# Finding the square that refutes an approximate density matrix: one C–N σ bond and one N–N π bond of azomethane with its N2–N3–C4 angle at 165°

Azomethane (C₂H₆N₂, SMILES C/N=N/C, with its heavy atoms numbered from the left), with its N2–N3–C4 angle set to 165°. Bond lengths in Å: C1–N2 1.43; N2–N3 1.24. We keep 4 electrons in 4 localized RHF/6-31G* orbitals, and freeze the other 28. Filled in the mean field: 1 = σ(C1–N2), 2 = π(N2–N3). Empty: 3 = π*(N2–N3), 4 = σ*(C1–N2).

H = Σ h_pq E_pq + ½ Σ (pq|rs) (E_pq E_rs − δ_qr E_ps), where E_pq = a†_p↑ a_q↑ + a†_p↓ a_q↓. It is defined by these rounded integrals, in units of 10 millihartree, with h_pq = h_qp and (pq|rs) = (qp|rs) = (rs|pq). Any others are zero.
h11 = −250, h22 = −186, h33 = −154, h44 = −136, h14 = 24, h23 = −24
(11|11) = 79, (11|22) = 44, (11|33) = 46, (11|44) = 68, (22|22) = 53, (22|33) = 54, (22|44) = 41, (33|33) = 58, (33|44) = 43, (44|44) = 65
(12|12) = 2, (13|13) = 2, (14|14) = 17, (23|23) = 17, (24|24) = 1, (34|34) = 2
(11|14) = −6, (11|23) = 13, (22|14) = −10, (33|14) = −11, (44|14) = −3, (44|23) = 12
(12|13) = 2, (12|24) = −1, (12|34) = −2, (13|24) = −2, (13|34) = −2, (14|23) = −5, (24|34) = 1

Proved bounds are rounded outwards. Means, estimates and other approximate numbers below are rounded one at a time, so a list of them can miss its exact total in the last digit, and one that shows as zero may just be small.

Several common approximations to the lowest energy E of 4 electrons aren't the energy of any state, so they can fall below E. When one does, its one- and two-electron density matrices must give a negative mean to some operator that is really nonnegative. The aim is to find a simple one, a square |A|² = A†A, since the same squares are what a rigorous lower bound would need.

## A trial state

H is small enough to diagonalize numerically, so we use the ground state and its energy to choose a short trial state, allowing up to six configurations and 20 determinants in all. For an upper bound, mix these configurations, where |↑20↓⟩ means a†_1↑ a†_2↑ a†_2↓ a†_4↓ acting on the vacuum, and so on:
φ1 = |2200⟩
φ2 = |2020⟩
φ3 = |0202⟩
φ4 = |↑↓↑↓⟩ − |↑↓↓↑⟩ − |↓↑↑↓⟩ + |↓↑↓↑⟩
φ5 = |↑20↓⟩ − |↓20↑⟩
φ6 = |0220⟩
The determinant |2200⟩ has the energy −2·250 − 2·186 + 79 + 53 + 4·44 − 2·2 = −568. By the Slater–Condon rules, the lower triangle of ⟨φi|H + 568|φj⟩ is
φ1: 0
φ2: 17, 77
φ3: 17, 0, 204
φ4: 14, 2, 2, 494
φ5: −2, 0, 4, 4, 230
φ6: 2, 2, 2, −4, −4, 181
Take ψ = 100 φ1 − 21 φ2 − 8 φ3 − 3 φ4 + φ5 − φ6. Then ⟨ψ|H + 568|ψ⟩ = −55570 and ⟨ψ|ψ⟩ = 10544, so E ≤ −568 − 55570/10544 ≤ −573.27.

## Three approximations

For each excited configuration φk, let v be its matrix element with φ1, d its diagonal element in the matrix above, and s = ⟨φk|φk⟩. Second-order (Epstein–Nesbet) perturbation theory gives it the amplitude −v/d and lowers the energy by v²/d. Treating the excitations as independent solves each 2 × 2 problem with φ1 exactly, which lowers the energy by √((d/2s)² + v²/s) − d/2s. The coupled electron pair approximation CEPA(0) keeps the couplings between the excitations, and solves Σ_l K_kl t_l = −v_k, with K the excited configurations' block of the matrix above. Each excitation then lowers the energy by −v t. We confine all three methods to these configurations, which we picked from the single and double excitations of φ1 in the ground state.

| configuration | v | d | s | second order | independent | CEPA(0) t | −v t |
| --- | --- | --- | --- | --- | --- | --- | --- |
| φ2 | 17 | 77 | 1 | 3.753 | 3.586 | −0.2199 | 3.738 |
| φ3 | 17 | 204 | 1 | 1.417 | 1.407 | −0.0832 | 1.414 |
| φ4 | 14 | 494 | 4 | 0.397 | 0.395 | −0.0273 | 0.382 |
| φ5 | −2 | 230 | 2 | 0.017 | 0.017 | 0.0105 | 0.021 |
| φ6 | 2 | 181 | 1 | 0.022 | 0.022 | −0.008 | 0.016 |

The energies are about −573.61 from second-order perturbation theory, −573.43 from independent excitations and −573.57 from CEPA(0). Diagonalizing gives E ≈ −573.39 (computed, not proved), so all three are too low. Consider independent excitations.

## Its density matrices

For u = φ1 + t φk, and E₁ the energy of φ1, ⟨u|H − E₁|u⟩ is 2tv + t²d. Dividing by ⟨u|u⟩ and minimizing solves the 2 × 2 problem. So the method's energy is Σ w ⟨u|H|u⟩ for these unnormalized vectors u and weights w, with the amplitudes rounded:
u1 = φ1 − 0.211 φ2, with w = 1/1.044521
u2 = φ1 − 0.083 φ3, with w = 1/1.006889
u3 = φ1 − 0.028 φ4, with w = 1/1.003136
u4 = φ1 + 0.009 φ5, with w = 1/1.000162
u5 = φ1 − 0.011 φ6, with w = 1/1.000121
u6 = φ1, with w = −4
The last weight makes Σ w ⟨u|u⟩ = 1. With these rounded amplitudes, taking the means of all one- and two-electron operators by the same rule gives the energy −573.43 and the occupations (1.983, 1.912, 0.089, 0.017), after rounding. Only φ1 has a negative weight. So a square can be negative only if it is smaller on the other vectors, taken together, than on φ1, for their lengths.

## The search

Let P_pp = a_p↓ a_p↑ and P_pq = a_q↓ a_p↑ + a_p↓ a_q↑ remove singlet pairs, let R_pq = (√2 a_q↑ a_p↑, a_q↓ a_p↑ + a_q↑ a_p↓, √2 a_q↓ a_p↓) remove a triplet pair, and let S_pq = ½ a_p† σ a_q, with σ the Pauli matrices. Write P12 for P_pq with p = 1 and q = 2, and so on, and sum a vector's square over its components. Squares of the P and R make up the D condition, those of their adjoints the Q condition, and those of the E and S the G condition. In each of the six types P, R, P†, R†, E and S, start from an operator A that annihilates φ1, and an operator B that takes φ1, or another configuration, to the same place as A takes an excited configuration. The mean of |A + cB|² is least at c = −⟨A†B⟩/⟨B†B⟩, where it is ⟨A†A⟩ − ⟨A†B⟩²/⟨B†B⟩. To find such pairs, compute these means for every A that annihilates φ1 and every B of its type that doesn't, apart from the E_pp and S_pp.

Of the 21 pairs with |⟨A†B⟩| > 0.02 and ⟨B†B⟩ > 0.1, the table has the eight with the largest ⟨A†B⟩²/⟨B†B⟩, taking at most two of each type.

| A | B | ⟨A†A⟩ | ⟨A†B⟩ | ⟨B†B⟩ | least mean |
| --- | --- | --- | --- | --- | --- |
| P33 | P22 | 0.04274 | −0.20201 | 0.95425 | 0.0000 |
| P44 | P11 | 0.00684 | −0.08243 | 0.98975 | 0.0000 |
| P11† | P44† | 0.0070 | −0.0824 | 0.9899 | 0.0001 |
| P22† | P33† | 0.04262 | −0.20201 | 0.95413 | −0.0001 |
| E14 | E41 | 0.0156 | −0.1649 | 1.9814 | 0.0019 |
| E23 | E32 | 0.0868 | −0.4040 | 1.9098 | 0.0013 |
| S14 | S41 | 0.0114 | 0.1236 | 1.4858 | 0.0011 |
| S23 | S32 | 0.0651 | 0.3030 | 1.4324 | 0.0010 |

An operator can take part in several excitations, and then it needs a partner for each. So in each type, take up to ten operators from the leading pairs, and try every set of two to four of them that has an A and a B and is connected by means above 0.02 in size. The best set is the one whose matrix of means ⟨X†Y⟩ has the lowest eigenvalue, after a penalty for each extra operator. Of the 34 sets tried, here is the best in each type, unless it has only two operators, with the lower triangle of its matrix of means.

For moving an electron:
E14: 0.0156
E23: 0.0000, 0.0868
E32: 0.0558, −0.4040, 1.9098
E41: −0.1649, 0.0558, 0.0000, 1.9814
Before rounding, its lowest eigenvalue is about −0.0159.

For moving an electron with a spin matrix:
S14: 0.0114
S23: 0.0000, 0.0651
S32: −0.0419, 0.3030, 1.4324
S41: 0.1236, −0.0419, 0.0000, 1.4858
Before rounding, its lowest eigenvalue is about −0.0120.

## A negative square

Among the best sets of each type, the most negative eigenvalue is about −0.0159, and comes from moving an electron. Rounding its eigenvector gives the square
|E14 − E23 − 0.24 E32 + 0.11 E41|²
Its matrix elements ⟨u|·|u⟩ in u1, u2, u3, u4, u5 and u6 are about 0.02696, 0.11745, 0.10345, 0.13975, 0.13940 and 0.13940. With their weights these add up to about −0.03291, and exact arithmetic confirms that the sum is negative. In ψ, which is a real state, the same square has the mean 0.00311.

## Result

So it is proved that no state, pure or mixed, has these density matrices: they break the G condition. The lowest eigenvalues of the whole D, Q and G matrices, in these operators, are about −0.0015, −0.0026 and −0.0161. Imposing all three conditions and minimizing gives a lower bound of about −573.58 (computed, not proved), which is 0.15 below the approximate energy. So these squares rule out the method's density matrices, but this bound doesn't rule out its energy.

# The same method for one C–C π bond and two C–N σ bonds of the molecule C=C(N)N with its C2–N4 bond stretched to 1.95 Å

The molecule C₂H₆N₂ (SMILES C=C(N)N, with its heavy atoms numbered from the left), with its C2–N4 bond stretched from 1.40 to 1.95 Å. Bond lengths in Å: C1–C2 1.33; C2–N3 1.40. We keep 6 electrons in 6 localized RHF/6-31G orbitals, and freeze the other 26. Filled in the mean field: 1 = σ(C2–N3), 2 = σ(C2–N4), 3 = π(C1–C2). Empty: 4 = σ*(C2–N4), 5 = π*(C1–C2), 6 = σ*(C2–N3). Only the repulsion integrals that round to at least 20 millihartree in size are kept, and the mean field of the others is included in h.

H = Σ h_pq E_pq + ½ Σ (pq|rs) (E_pq E_rs − δ_qr E_ps), where E_pq = a†_p↑ a_q↑ + a†_p↓ a_q↓. It is defined by these rounded integrals, in millihartree, with h_pq = h_qp and (pq|rs) = (qp|rs) = (rs|pq). Any others are zero.
h11 = −3072, h22 = −2382, h33 = −2153, h44 = −2121, h55 = −2008, h66 = −1995, h12 = −74, h13 = −8, h14 = −60, h16 = −226, h23 = 5, h24 = −362, h26 = −72, h35 = 389, h45 = 4, h46 = −8, h56 = −19
(11|11) = 762, (11|22) = 341, (11|33) = 353, (11|44) = 397, (11|55) = 420, (11|66) = 694, (22|22) = 561, (22|33) = 303, (22|44) = 547, (22|55) = 340, (22|66) = 354, (33|33) = 459, (33|44) = 341, (33|55) = 456, (33|66) = 368, (44|44) = 581, (44|55) = 389, (44|66) = 417, (55|55) = 488, (55|66) = 438, (66|66) = 686
(15|15) = 20, (16|16) = 170, (24|24) = 173, (35|35) = 134, (45|45) = 20, (46|46) = 26, (56|56) = 27
(11|16) = −36, (11|24) = 110, (11|26) = 36, (11|35) = −112, (22|14) = 30, (22|16) = 64, (22|24) = −30, (22|35) = −82, (33|16) = 67, (33|24) = 86, (33|46) = −23, (44|14) = 25, (44|16) = 84, (44|35) = −99, (55|16) = 74, (55|24) = 105, (55|35) = −29, (66|24) = 120, (66|26) = 27, (66|35) = −115
(15|56) = 20, (16|24) = 39, (16|35) = −37, (24|35) = −41

Several common approximations to the lowest energy E of 6 electrons aren't the energy of any state, so they can fall below E.

## A trial state

H is small enough to diagonalize numerically, so we use the ground state and its energy to choose a short trial state, allowing up to six configurations and 20 determinants in all. For an upper bound, mix these configurations, where |2↑↑↓↓0⟩ means a†_1↑ a†_1↓ a†_2↑ a†_3↑ a†_4↓ a†_5↓ acting on the vacuum, and so on:
φ1 = |222000⟩
φ2 = |202200⟩
φ3 = |220020⟩
φ4 = |022002⟩
φ5 = |2↑↑↓↓0⟩ − |2↑↓↓↑0⟩ − |2↓↑↑↓0⟩ + |2↓↓↑↑0⟩
φ6 = |↑↑2↓0↓⟩ − |↑↓2↑0↓⟩ − |↓↑2↓0↑⟩ + |↓↓2↑0↑⟩
The determinant |222000⟩ has the energy −2·3072 − 2·2382 − 2·2153 + 762 + 561 + 459 + 4·341 + 4·353 + 4·303 = −9444. By the Slater–Condon rules, the lower triangle of ⟨φi|H + 9444|φj⟩ is
φ1: 0
φ2: 173, 918
φ3: 134, 0, 695
φ4: 170, 0, 0, 2190
φ5: 164, 164, 164, 0, 4292
φ6: 156, 156, 0, 156, 296, 7348
Take ψ = 200 φ1 − 34 φ2 − 34 φ3 − 15 φ4 − 5 φ5 − 3 φ6. Then ⟨ψ|H + 9444|ψ⟩ = −3013326 and ⟨ψ|ψ⟩ = 42673, so E ≤ −9444 − 3013326/42673 ≤ −9514.6.

## Three approximations

| configuration | v | d | s | second order | independent | CEPA(0) t | −v t |
| --- | --- | --- | --- | --- | --- | --- | --- |
| φ2 | 173 | 918 | 1 | 32.60 | 31.52 | −0.1818 | 31.45 |
| φ3 | 134 | 695 | 1 | 25.84 | 24.94 | −0.1874 | 25.11 |
| φ4 | 170 | 2190 | 1 | 13.20 | 13.12 | −0.0766 | 13.02 |
| φ5 | 164 | 4292 | 4 | 6.27 | 6.23 | −0.0231 | 3.79 |
| φ6 | 156 | 7348 | 4 | 3.31 | 3.31 | −0.0148 | 2.31 |

The energies are about −9525.2 from second-order perturbation theory, −9523.1 from independent excitations and −9519.7 from CEPA(0). Diagonalizing gives E ≈ −9520.2 (computed, not proved), so two of them are too low. Consider second-order perturbation theory.

## Its density matrices

For u = φ1 + t φk, and E₁ the energy of φ1, ⟨u|H − E₁|u⟩ is 2tv + t²d, which is −v²/d at t = −v/d. So the method's energy is Σ w ⟨u|H|u⟩ for these unnormalized vectors u and weights w, with the amplitudes rounded:
u1 = φ1 − 0.188 φ2, with w = 1
u2 = φ1 − 0.193 φ3, with w = 1
u3 = φ1 − 0.078 φ4, with w = 1
u4 = φ1 − 0.038 φ5, with w = 1
u5 = φ1 − 0.021 φ6, with w = 1
u6 = φ1, with w = −4.086217
With these rounded amplitudes, taking the means of all one- and two-electron operators by the same rule gives the energy −9525.2 and the occupations (1.986, 1.922, 1.920, 0.078, 0.080, 0.014), after rounding. Only φ1 has a negative weight. So a square can be negative only if it is smaller on the other vectors, taken together, than on φ1, for their lengths.

## The search

Of the 32 pairs with |⟨A†B⟩| > 0.02 and ⟨B†B⟩ > 0.1, the table has the eight with the largest ⟨A†B⟩²/⟨B†B⟩, taking at most two of each type.

| A | B | ⟨A†A⟩ | ⟨A†B⟩ | ⟨B†B⟩ | least mean |
| --- | --- | --- | --- | --- | --- |
| P44 | P22 | 0.0353 | −0.1880 | 0.9571 | −0.0016 |
| P55 | P33 | 0.0372 | −0.1930 | 0.9570 | −0.0017 |
| P22† | P44† | 0.0353 | −0.1880 | 0.9571 | −0.0016 |
| P33† | P55† | 0.0372 | −0.1930 | 0.9570 | −0.0017 |
| E24 | E42 | 0.0858 | −0.3760 | 1.9293 | 0.0125 |
| E35 | E53 | 0.0861 | −0.3860 | 1.9255 | 0.0087 |
| S24 | S42 | 0.0530 | 0.2820 | 1.4357 | −0.0024 |
| S35 | S53 | 0.0559 | 0.2895 | 1.4355 | −0.0025 |

Of the 48 sets tried, here is the best in each type, unless it has only two operators, with the lower triangle of its matrix of means.

For moving an electron:
E24: 0.0858
E35: 0.0000, 0.0861
E42: −0.3760, 0.1520, 1.9293
E53: 0.1520, −0.3860, 0.0000, 1.9255
Before rounding, its lowest eigenvalue is about −0.0573.

## A negative square

Among the best sets of each type, the most negative eigenvalue is about −0.0573, and comes from moving an electron. Rounding its eigenvector gives the square
|−0.97 E24 + E35 − 0.26 E42 + 0.27 E53|²
Its matrix elements ⟨u|·|u⟩ in u1, u2, u3, u4, u5 and u6 are about 0.16301, 0.15209, 0.28271, 0.14639, 0.28482 and 0.28100. With their weights these add up to about −0.11921, and exact arithmetic confirms that the sum is negative. In ψ, which is a real state, the same square has the mean 0.02484.

## Result

So it is proved that no state, pure or mixed, has these density matrices: they break the G condition. The lowest eigenvalues of the whole D, Q and G matrices, in these operators, are about −0.0016, −0.0016 and −0.0648. Imposing all three conditions and minimizing gives a lower bound of about −9522.7 (computed, not proved), which rules out the approximate energy too, by 2.5.

# The same method for one C–C π bond and two C–N σ bonds of the molecule C=C(N)N with its C2–N4 bond stretched to 2.85 Å

The molecule C₂H₆N₂ (SMILES C=C(N)N, with its heavy atoms numbered from the left), with its C2–N4 bond stretched from 1.40 to 2.85 Å. Bond lengths in Å: C1–C2 1.33; C2–N3 1.40. We keep 6 electrons in 6 localized RHF/6-31G orbitals, and freeze the other 26. Filled in the mean field: 1 = σ(C2–N3), 2 = σ(C2–N4), 3 = π(C1–C2). Empty: 4 = σ*(C2–N4), 5 = π*(C1–C2), 6 = σ*(C2–N3). Only the repulsion integrals that round to at least 20 millihartree in size are kept, and the mean field of the others is included in h.

H = Σ h_pq E_pq + ½ Σ (pq|rs) (E_pq E_rs − δ_qr E_ps), where E_pq = a†_p↑ a_q↑ + a†_p↓ a_q↓. It is defined by these rounded integrals, in millihartree, with h_pq = h_qp and (pq|rs) = (qp|rs) = (rs|pq). Any others are zero.
h11 = −2981, h22 = −1855, h33 = −2084, h44 = −1921, h55 = −1908, h66 = −1893, h12 = −44, h13 = −6, h14 = −18, h16 = −199, h23 = 6, h24 = −453, h26 = −59, h35 = 349, h45 = −12, h46 = −17, h56 = −22
(11|11) = 757, (11|22) = 291, (11|33) = 355, (11|44) = 364, (11|55) = 418, (11|66) = 692, (22|22) = 425, (22|33) = 260, (22|44) = 429, (22|55) = 283, (22|66) = 297, (33|33) = 458, (33|44) = 312, (33|55) = 458, (33|66) = 369, (44|44) = 473, (44|55) = 347, (44|66) = 377, (55|55) = 488, (55|66) = 434, (66|66) = 684
(14|14) = 21, (15|15) = 21, (16|16) = 169, (24|24) = 185, (35|35) = 136, (46|46) = 25, (56|56) = 26
(11|14) = −29, (11|16) = −32, (11|24) = 134, (11|26) = 40, (11|35) = −113, (22|14) = 23, (22|16) = 48, (22|24) = −28, (22|35) = −61, (33|16) = 67, (33|24) = 106, (33|46) = −27, (44|14) = 20, (44|16) = 69, (44|24) = 22, (44|35) = −83, (55|16) = 73, (55|24) = 126, (55|35) = −25, (55|46) = −22, (66|14) = −25, (66|16) = −21, (66|24) = 141, (66|26) = 32, (66|35) = −114
(12|16) = 22, (15|56) = 20, (16|24) = 41, (16|35) = −37, (24|35) = −46

Several common approximations to the lowest energy E of 6 electrons aren't the energy of any state, so they can fall below E.

## A trial state

H is small enough to diagonalize numerically, so we use the ground state and its energy to choose a short trial state, allowing up to six configurations and 20 determinants in all. For an upper bound, mix these configurations, where |2↑↑↓↓0⟩ means a†_1↑ a†_1↓ a†_2↑ a†_3↑ a†_4↓ a†_5↓ acting on the vacuum, and so on:
φ1 = |222000⟩
φ2 = |202200⟩
φ3 = |220020⟩
φ4 = |022002⟩
φ5 = |2↑↑↓↓0⟩ − |2↑↓↓↑0⟩ − |2↓↑↑↓0⟩ + |2↓↓↑↑0⟩
φ6 = |2↑2↓00⟩ − |2↓2↑00⟩
The determinant |222000⟩ has the energy −2·2981 − 2·1855 − 2·2084 + 757 + 425 + 458 + 4·291 + 4·355 + 4·260 = −8576. By the Slater–Condon rules, the lower triangle of ⟨φi|H + 8576|φj⟩ is
φ1: 0
φ2: 185, 374
φ3: 136, 0, 684
φ4: 169, 0, 0, 2183
φ5: 184, 184, 184, 0, 3308
φ6: −2, 98, 0, 0, 84, 704
Take ψ = 100 φ1 − 38 φ2 − 17 φ3 − 7 φ4 − 2 φ5 + 4 φ6. Then ⟨ψ|H + 8576|ψ⟩ = −1301661 and ⟨ψ|ψ⟩ = 11830, so E ≤ −8576 − 1301661/11830 ≤ −8686.0.

## Three approximations

| configuration | v | d | s | second order | independent | CEPA(0) t | −v t |
| --- | --- | --- | --- | --- | --- | --- | --- |
| φ2 | 185 | 374 | 1 | 91.51 | 76.05 | −0.50523 | 93.47 |
| φ3 | 136 | 684 | 1 | 27.04 | 26.05 | −0.1938 | 26.36 |
| φ4 | 169 | 2183 | 1 | 13.08 | 13.01 | −0.0774 | 13.08 |
| φ5 | 184 | 3308 | 4 | 10.23 | 10.11 | −0.01865 | 3.43 |
| φ6 | −2 | 704 | 2 | 0.01 | 0.01 | 0.075 | 0.15 |

The energies are about −8717.9 from second-order perturbation theory, −8701.2 from independent excitations and −8712.5 from CEPA(0). Diagonalizing gives E ≈ −8700.1 (computed, not proved), so all three are too low. Consider independent excitations.

## Its density matrices

For u = φ1 + t φk, and E₁ the energy of φ1, ⟨u|H − E₁|u⟩ is 2tv + t²d. Dividing by ⟨u|u⟩ and minimizing solves the 2 × 2 problem. So the method's energy is Σ w ⟨u|H|u⟩ for these unnormalized vectors u and weights w, with the amplitudes rounded:
u1 = φ1 − 0.411 φ2, with w = 1/1.168921
u2 = φ1 − 0.192 φ3, with w = 1/1.036864
u3 = φ1 − 0.077 φ4, with w = 1/1.005929
u4 = φ1 − 0.055 φ5, with w = 1/1.0121
u5 = φ1 + 0.003 φ6, with w = 1/1.000018
u6 = φ1, with w = −4
With these rounded amplitudes, taking the means of all one- and two-electron operators by the same rule gives the energy −8701.2 and the occupations (1.988, 1.699, 1.917, 0.301, 0.083, 0.012), after rounding. Only φ1 has a negative weight. So a square can be negative only if it is smaller on the other vectors, taken together, than on φ1, for their lengths.

## The search

Of the 22 pairs with |⟨A†B⟩| > 0.02 and ⟨B†B⟩ > 0.1, the table has the eight with the largest ⟨A†B⟩²/⟨B†B⟩, taking at most two of each type.

| A | B | ⟨A†A⟩ | ⟨A†B⟩ | ⟨B†B⟩ | least mean |
| --- | --- | --- | --- | --- | --- |
| P44 | P22 | 0.1445 | −0.3516 | 0.8435 | −0.0021 |
| P55 | P33 | 0.0356 | −0.1852 | 0.9525 | −0.0004 |
| P22† | P44† | 0.1445 | −0.3516 | 0.8435 | −0.0021 |
| P33† | P55† | 0.0356 | −0.1852 | 0.9525 | −0.0004 |
| E24 | E42 | 0.312967 | −0.703213 | 1.710980 | 0.0239 |
| E35 | E53 | 0.0950 | −0.3703 | 1.9289 | 0.0239 |
| S24 | S42 | 0.21677 | 0.52741 | 1.26527 | −0.0031 |
| S35 | S53 | 0.0533 | 0.2778 | 1.4287 | −0.0007 |

Of the 27 sets tried, here is the best in each type, unless it has only two operators, with the lower triangle of its matrix of means.

For moving an electron:
E24: 0.3130
E35: 0.0000, 0.0950
E42: −0.7032, 0.2174, 1.7110
E53: 0.2174, −0.3703, 0.0000, 1.9289
Before rounding, its lowest eigenvalue is about −0.1132.

## A negative square

Among the best sets of each type, the most negative eigenvalue is about −0.1132, and comes from moving an electron. Rounding its eigenvector gives the square
|−0.93 E24 + E35 − 0.48 E42 + 0.28 E53|²
Its matrix elements ⟨u|·|u⟩ in u1, u2, u3, u4, u5 and u6 are about 0.202405, 0.493275, 0.621262, 0.344428, 0.617642 and 0.617600. With their weights these add up to about −0.24597, and exact arithmetic confirms that the sum is negative. In ψ, which is a real state, the same square has the mean 0.07178.

## Result

So it is proved that no state, pure or mixed, has these density matrices: they break the G condition. The lowest eigenvalues of the whole D, Q and G matrices, in these operators, are about −0.0039, −0.0039 and −0.1132. Imposing all three conditions and minimizing gives a lower bound of about −8703.0 (computed, not proved), which is 1.8 below the approximate energy. So these squares rule out the method's density matrices, but this bound doesn't rule out its energy.

# The same method for one C–C π bond and two C–N σ bonds of the molecule C=C(N)N with its C2–N4 bond stretched to 3.45 Å

The molecule C₂H₆N₂ (SMILES C=C(N)N, with its heavy atoms numbered from the left), with its C2–N4 bond stretched from 1.40 to 3.45 Å. Bond lengths in Å: C1–C2 1.33; C2–N3 1.40. We keep 6 electrons in 6 localized RHF/6-31G orbitals, and freeze the other 26. Filled in the mean field: 1 = σ(C2–N3), 2 = σ(C2–N4), 3 = π(C1–C2). Empty: 4 = σ*(C2–N4), 5 = π*(C1–C2), 6 = σ*(C2–N3). Only the repulsion integrals that round to at least 30 millihartree in size are kept, and the mean field of the others is included in h.

H = Σ h_pq E_pq + ½ Σ (pq|rs) (E_pq E_rs − δ_qr E_ps), where E_pq = a†_p↑ a_q↑ + a†_p↓ a_q↓. It is defined by these rounded integrals, in millihartree, with h_pq = h_qp and (pq|rs) = (qp|rs) = (rs|pq). Any others are zero.
h11 = −2951, h22 = −1719, h33 = −2057, h44 = −1841, h55 = −1902, h66 = −1862, h12 = −44, h13 = −5, h14 = 34, h16 = −193, h23 = 10, h24 = −534, h26 = −77, h35 = 339, h45 = −20, h46 = −56, h56 = −22
(11|11) = 755, (11|22) = 279, (11|33) = 354, (11|44) = 345, (11|55) = 418, (11|66) = 690, (22|22) = 385, (22|33) = 249, (22|44) = 397, (22|55) = 271, (22|66) = 285, (33|33) = 457, (33|44) = 294, (33|55) = 457, (33|66) = 370, (44|44) = 433, (44|55) = 327, (44|66) = 357, (55|55) = 488, (55|66) = 435, (66|66) = 683
(16|16) = 167, (24|24) = 204, (35|35) = 135
(11|14) = −34, (11|16) = −32, (11|24) = 148, (11|26) = 39, (11|35) = −112, (22|16) = 46, (22|35) = −57, (33|16) = 67, (33|24) = 118, (44|16) = 61, (44|35) = −75, (55|16) = 72, (55|24) = 140, (66|14) = −31, (66|24) = 156, (66|35) = −113
(16|24) = 43, (16|35) = −36, (24|35) = −48

Several common approximations to the lowest energy E of 6 electrons aren't the energy of any state, so they can fall below E.

## A trial state

H is small enough to diagonalize numerically, so we use the ground state and its energy to choose a short trial state, allowing up to six configurations and 20 determinants in all. For an upper bound, mix these configurations, where |202↑0↓⟩ means a†_1↑ a†_1↓ a†_3↑ a†_3↓ a†_4↑ a†_6↓ acting on the vacuum, and so on:
φ1 = |222000⟩
φ2 = |202200⟩
φ3 = |220020⟩
φ4 = |022002⟩
φ5 = |202↑0↓⟩ − |202↓0↑⟩
φ6 = |↑2↑0↓↓⟩ − |↑2↓0↑↓⟩ − |↓2↑0↓↑⟩ + |↓2↓0↑↑⟩
The determinant |222000⟩ has the energy −2·2951 − 2·1719 − 2·2057 + 755 + 385 + 457 + 4·279 + 4·354 + 4·249 = −8329. By the Slater–Condon rules, the lower triangle of ⟨φi|H + 8329|φj⟩ is
φ1: 0
φ2: 204, 248
φ3: 135, 0, 685
φ4: 167, 0, 0, 2194
φ5: 0, −112, 0, 0, 1652
φ6: −144, 0, −144, −144, 0, 6792
Take ψ = 200 φ1 − 106 φ2 − 32 φ3 − 14 φ4 − 6 φ5 + 3 φ6. Then ⟨ψ|H + 8329|ψ⟩ = −7549728 and ⟨ψ|ψ⟩ = 52564, so E ≤ −8329 − 7549728/52564 ≤ −8472.6.

## Three approximations

| configuration | v | d | s | second order | independent | CEPA(0) t | −v t |
| --- | --- | --- | --- | --- | --- | --- | --- |
| φ2 | 204 | 248 | 1 | 167.806 | 114.730 | −0.848562 | 173.107 |
| φ3 | 135 | 685 | 1 | 26.606 | 25.646 | −0.19382 | 26.166 |
| φ4 | 167 | 2194 | 1 | 12.711 | 12.639 | −0.0751 | 12.542 |
| φ5 | 0 | 1652 | 2 | 0.000 | 0.000 | −0.058 | 0.000 |
| φ6 | −144 | 6792 | 4 | 3.053 | 3.048 | 0.0155 | 2.232 |

The energies are about −8539.2 from second-order perturbation theory, −8485.1 from independent excitations and −8543.0 from CEPA(0). Diagonalizing gives E ≈ −8488.8 (computed, not proved), so two of them are too low. Consider CEPA(0).

## Its density matrices

The linear equations make ⟨u|H − E₁|u⟩ stationary, for u = φ1 + Σ t φ and E₁ the energy of φ1, and its value is then Σ v t. So the method's energy is Σ w ⟨u|H|u⟩ for these unnormalized vectors u and weights w, with the amplitudes rounded:
u1 = φ1 − 0.849 φ2 − 0.194 φ3 − 0.075 φ4 − 0.058 φ5 + 0.015 φ6, with w = 1
u2 = φ1, with w = −0.77169
With these rounded amplitudes, taking the means of all one- and two-electron operators by the same rule gives the energy −8543.0 and the occupations (1.988, 0.545, 1.924, 1.448, 0.076, 0.019), after rounding. Only φ1 has a negative weight. So a square can be negative only if it is smaller on u1 than on φ1, for their lengths.

## The search

Of the 28 pairs with |⟨A†B⟩| > 0.02 and ⟨B†B⟩ > 0.1, the table has the eight with the largest ⟨A†B⟩²/⟨B†B⟩, taking at most two of each type.

| A | B | ⟨A†A⟩ | ⟨A†B⟩ | ⟨B†B⟩ | least mean |
| --- | --- | --- | --- | --- | --- |
| P44 | P22 | 0.72080 | −0.84900 | 0.27247 | −1.9246 |
| P46 | P22 | 0.0135 | −0.1160 | 0.2725 | −0.0359 |
| P22† | P44† | 0.72753 | −0.84900 | 0.27247 | −1.9179 |
| P33† | P55† | 0.0376 | −0.1940 | 0.9615 | −0.0015 |
| E24 | E42 | 1.44833 | −1.69800 | 0.54494 | −3.8425 |
| E35 | E53 | 0.0771 | −0.3880 | 1.9247 | −0.0011 |
| S24 | S42 | 1.08625 | 1.27350 | 0.40871 | −2.8819 |
| S35 | S53 | 0.05645 | 0.29100 | 1.44220 | −0.0023 |

Of the 45 sets tried, the best in each type has only two operators.

## A negative square

Among the best sets of each type, the most negative eigenvalue is about −0.7604, and comes from moving an electron. Rounding its eigenvector gives the square
|0.77 E24 + E42|²
Its matrix elements ⟨u|·|u⟩ in u1 and u2 are about 0.33212 and 2.00000. With their weights these add up to about −1.21126, and exact arithmetic confirms that the sum is negative. In ψ, which is a real state, the same square has the mean 0.58181.

## Result

So it is proved that no state, pure or mixed, has these density matrices: they break the G condition. The lowest eigenvalues of the whole D, Q and G matrices, in these operators, are about −0.3841, −0.3844 and −0.7656. Imposing all three conditions and minimizing gives a lower bound of about −8490.8 (computed, not proved), which rules out the approximate energy too, by 52.2.